Delsarte–Yudin and Cohn–Woo three-point bounds for 19 axes on ℝP⁶ with the exponential repulsion exp(−4r)

N = 19 undirected axes in ℝ⁷ act as classical particles. Two at an angle θ have the distance r = sin θ. The energy E sums exp(−4r) over all 171 pairs, and E₀ is its minimum.

Bounds are rounded outwards (lower ones down, upper ones up). The percentages that pairs and triples leave or close come from the printed bounds.

Write exp(−4r) as f(t), with t = cos²θ. The zonal polynomials of ℝP⁶ are P₁ = (7t − 1)/6, P₂ = (33t² − 18t + 1)/16, P₃ = (143t³ − 143t² + 33t − 1)/32, P₄ = (4199t⁴ − 6188t³ + 2730t² − 364t + 7)/384, … By the addition theorem, each structure factor S_k = 1 + (2/19) Σ_pairs P_k(t) is a sum of squares. For h = Σ c_k P_k,
E = 180.5 c₀ − 9.5 h(1) + Σ_pairs (f − h) + 9.5 Σ_(k≥1) c_k S_k,
so E₀ ≥ 180.5 c₀ − 9.5 h(1) if h ≤ f and c₁, c₂, … ≥ 0.

Where should h touch f? The uniform moments are ⟨t^j⟩ = 1/7, 1/21, … If S₁ to S_m vanished, a particle's 18 partners would have Σ t^j = 19⟨t^j⟩ − 1 = 12/7, −2/21, … up to j = m. Rule m, the Gauss or Radau quadrature for these sums, puts w partners at each root t of a polynomial. As f's derivatives are nonnegative, its Hermite interpolant there is an h ≤ f. Each has c_k ≥ 0, and proves E₀ ≥ 9.5 Σ w f. The last column is the rule's own 1 + Σ w P_(m+1)(t), which no real configuration can make negative. All entries are calculated from the unrounded t and w.
m | polynomial | t (w) | f(t) | lower bound | S_(m+1)
1 | 21t − 2 | 2/21 (18) | 0.02226 | 3.8072 | 0.53
At m = 2, the rule has a root outside (0, 1). Rule 1 has S₃ = 1.5, S₄ = 0.63, S₅ = 1.2, S₆ = 0.97, S₇ = 0.95, and nothing negative up to k = 12, so by duality those degrees add nothing.

The tangent at t = 0.1 is, to 7 decimals,
h = 0.0224889 + 0.0474108(t − 0.1)
= 0.0177478 + 0.0474108t
= 0.0245208 + 0.0406378 P₁.
Here f − h = (t − 0.1)² f⁽²⁾(ξ)/2 ≥ 0, h(1) = 0.0651586 and E₀ ≥ 3.806.

Rule 1 needs equiangular axes with Σ_z (x·z)(z·y) = (19/7) x·y. Among the 17 triangles on a pair, positive minus negative products of cosines would number (5/7)/√t = 2.3146, so 9.6573 would be positive, which isn't an integer. About one particle, each of its partners would see others at azimuthal cosines 0.236 (×9.657), −0.446 (×7.343), so (from the unrounded values) their structure factors on S⁵ would start 0, 0, 0.76, 0.45, 1.65, 1.53.

For three distinct particles x, y, z let u = x·y, v = x·z, p = y·z − uv and q = (1 − u²)(1 − v²). The zonal polynomials of the azimuths about x become Q₀ = 1, Q₁ = p, Q₂ = (6p² − q)/5, Q₃ = (8p³ − 3pq)/5, Q₄ = (80p⁴ − 48p²q + 3q²)/35, Q₅ = (24p⁵ − 20p³q + 3pq²)/7, … Averaged over triples, for i, j of the parity of k, M_k[i, j] = 17⟨u^i v^j Q_k⟩ + ⟨u^(i+j) (1 − u²)^k⟩ is positive semidefinite, by the same addition theorem, and the Gram determinant requires q ≥ p². A semidefinite program adds this up to total degree D, and interval arithmetic verifies its bound (D = 20 lost precision and is left out).
D | moments | nearest shells t (w) with w > 0.06, uncertified | lower bound | seconds
8 | 14 | 0.1 (18) | no gain | 0.08
12 | 33 | 0.1 (18) | no gain | 0.3
16 | 63 | 0.1 (18) | no gain | 0.9

The best of 1000 numerical descents has, numerically, 7 kinds of site, with t from 0.016 to 0.179. Its verified energy gives 3.8072 ≤ E₀ ≤ 3.8222. Random positions average 4.7970, so the correlation energy (the amount that the upper bound saves) is 0.9748. Pairs alone leave 1.5% of the correlation energy. Triples close 0% of that at D = 8, 0% at D = 12 and 0% at D = 16, leaving 1.5%.